Driven Jaynes–Cummings model: fourth level of a sector

A doublet (σz = ±1, σ₊ = σ₋† = |↑⟩⟨↓|) couples to an untruncated oscillator a. In units of a's quantum,
H = a†a + 1.5σz + (aσ₊ + a†σ₋) + 1.5(σ₊ + σ₋).
Enclose the fourth-lowest eigenvalue E among the states that H connects to |0,↓⟩ (no quanta).

Bounds are rounded outwards (lower ones down, upper ones up). Gaps come from the printed numbers.

aσ₊ annihilates |0,↓⟩, and σ₊ and a†σ₋ alternately generate |0,↓⟩, |0,↑⟩, |1,↓⟩, |1,↑⟩, |2,↓⟩, …. In this chain d(n) = ⟨n|H|n⟩ and β(n) = ⟨n−1|H|n⟩², counting sites from 0.
|j,↓⟩: d(2j) = j − 1.5, β(2j) = j.
|j,↑⟩: d(2j+1) = j + 1.5, β(2j+1) = 2.25.
Thus d = −1.5, 1.5, −0.5, 2.5, 0.5, 3.5, 1.5, 4.5, … and β = 0, 2.25, 1, 2.25, 2, 2.25, 3, 2.25, ….

For any weight q > 0, a link can lower the energy by at most qψ(n)² + (β/q)ψ(n−1)², by a completed square. So H ≥ diag R, with R(n) = d(n) − q(n) − β(n+1)/q(n+1) and q(0) = 0. For the tail, q(2j) = 0.5j and q(2j+1) = 3 give
R(2j) = j − 1.5 − 0.5j − 0.75 = 0.5j − 2.25,
R(2j+1) = j + 1.5 − 3 − 2 = j − 3.5.
Beyond site 13, R(n) ≥ R(14) = 1.25 ≥ x = 0.185, so there the pivots of H − x, eliminated inwards by p(n) = d(n) − x − β(n+1)/p(n+1), are at least q(n). From q(14) = 3.5, rounding down:
p(13): 7.315 − 7/3.5 → 5.315
p(12): 4.315 − 2.25/5.315 → 3.891
p(11): 6.315 − 6/3.891 → 4.772
p(10): 3.315 − 2.25/4.772 → 2.843
p(9): 5.315 − 5/2.843 → 3.556
p(8): 2.315 − 2.25/3.556 → 1.682
p(7): 4.315 − 4/1.682 → 1.936
p(6): 1.315 − 2.25/1.936 → 0.152
p(5): 3.315 − 3/0.152 → −16.422
p(4): 0.315 + 2.25/16.422 → 0.452
p(3): 2.315 − 2/0.452 → −2.11
p(2): −0.685 + 2.25/2.11 → 0.381
p(1): 1.315 − 1/0.381 → −1.31
p(0): −1.685 + 2.25/1.31 → 0.032
With three negative pivots, Sylvester's law of inertia allows at most three levels below x, so E ≥ 0.185.

Cutting the chain after site 13 can only raise each level (Ritz). At x = 0.187, rounding up:
p(13): 7.313 → 7.313
p(12): 4.313 − 2.25/7.313 → 4.006
p(11): 6.313 − 6/4.006 → 4.816
p(10): 3.313 − 2.25/4.816 → 2.846
p(9): 5.313 − 5/2.846 → 3.557
p(8): 2.313 − 2.25/3.557 → 1.681
p(7): 4.313 − 4/1.681 → 1.934
p(6): 1.313 − 2.25/1.934 → 0.15
p(5): 3.313 − 3/0.15 → −16.687
p(4): 0.313 + 2.25/16.687 → 0.448
p(3): 2.313 − 2/0.448 → −2.151
p(2): −0.687 + 2.25/2.151 → 0.36
p(1): 1.313 − 1/0.36 → −1.464
p(0): −1.687 + 2.25/1.464 → −0.15
Four are negative, so E < 0.187.

Likewise, with more digits and enough sites to converge, for levels 1 to 5:
level | uncoupled | lower | upper
1 | −1.5 | −2.2683 | −2.2682
2 | −0.5 | −1.4425 | −1.4424
3 | 0.5 | −0.6255 | −0.6254
4 | 1.5 | 0.1856 | 0.1857
5 | 1.5 | 0.9955 | 0.9956
Levels 4 and 5 stay at least 0.809 apart.

Levels 3 to 5 have the mean spacing D ≈ 0.811. Each row is a separate certificate, whose pivots keep more digits than the worked ones.
last site kept | lower (pivots) | upper (chain cut there) | gap/D | time
3 | −1.50 (tail) | 3.26 | 5.9 | 3 ms
5 | −0.75 (tail) | 2.28 | 3.7 | 2 ms
7 | −0.25 (tail) | 0.51 | 0.94 | 3 ms
10 | 0.177 | 0.195 | 0.022 | 3 ms
14 | 0.185649 | 0.185663 | 1.7e-5 | 3 ms
17 | 0.185657407 | 0.185657419 | 1.5e-8 | 4 ms
(tail): set by the least R further out.

The uncertified eigenvector's largest weights are 25% on |3,↓⟩, 23% on |2,↓⟩ and 21% on |4,↓⟩, with ⟨a†a⟩ ≈ 2.89 and ⟨σz⟩ ≈ −0.552.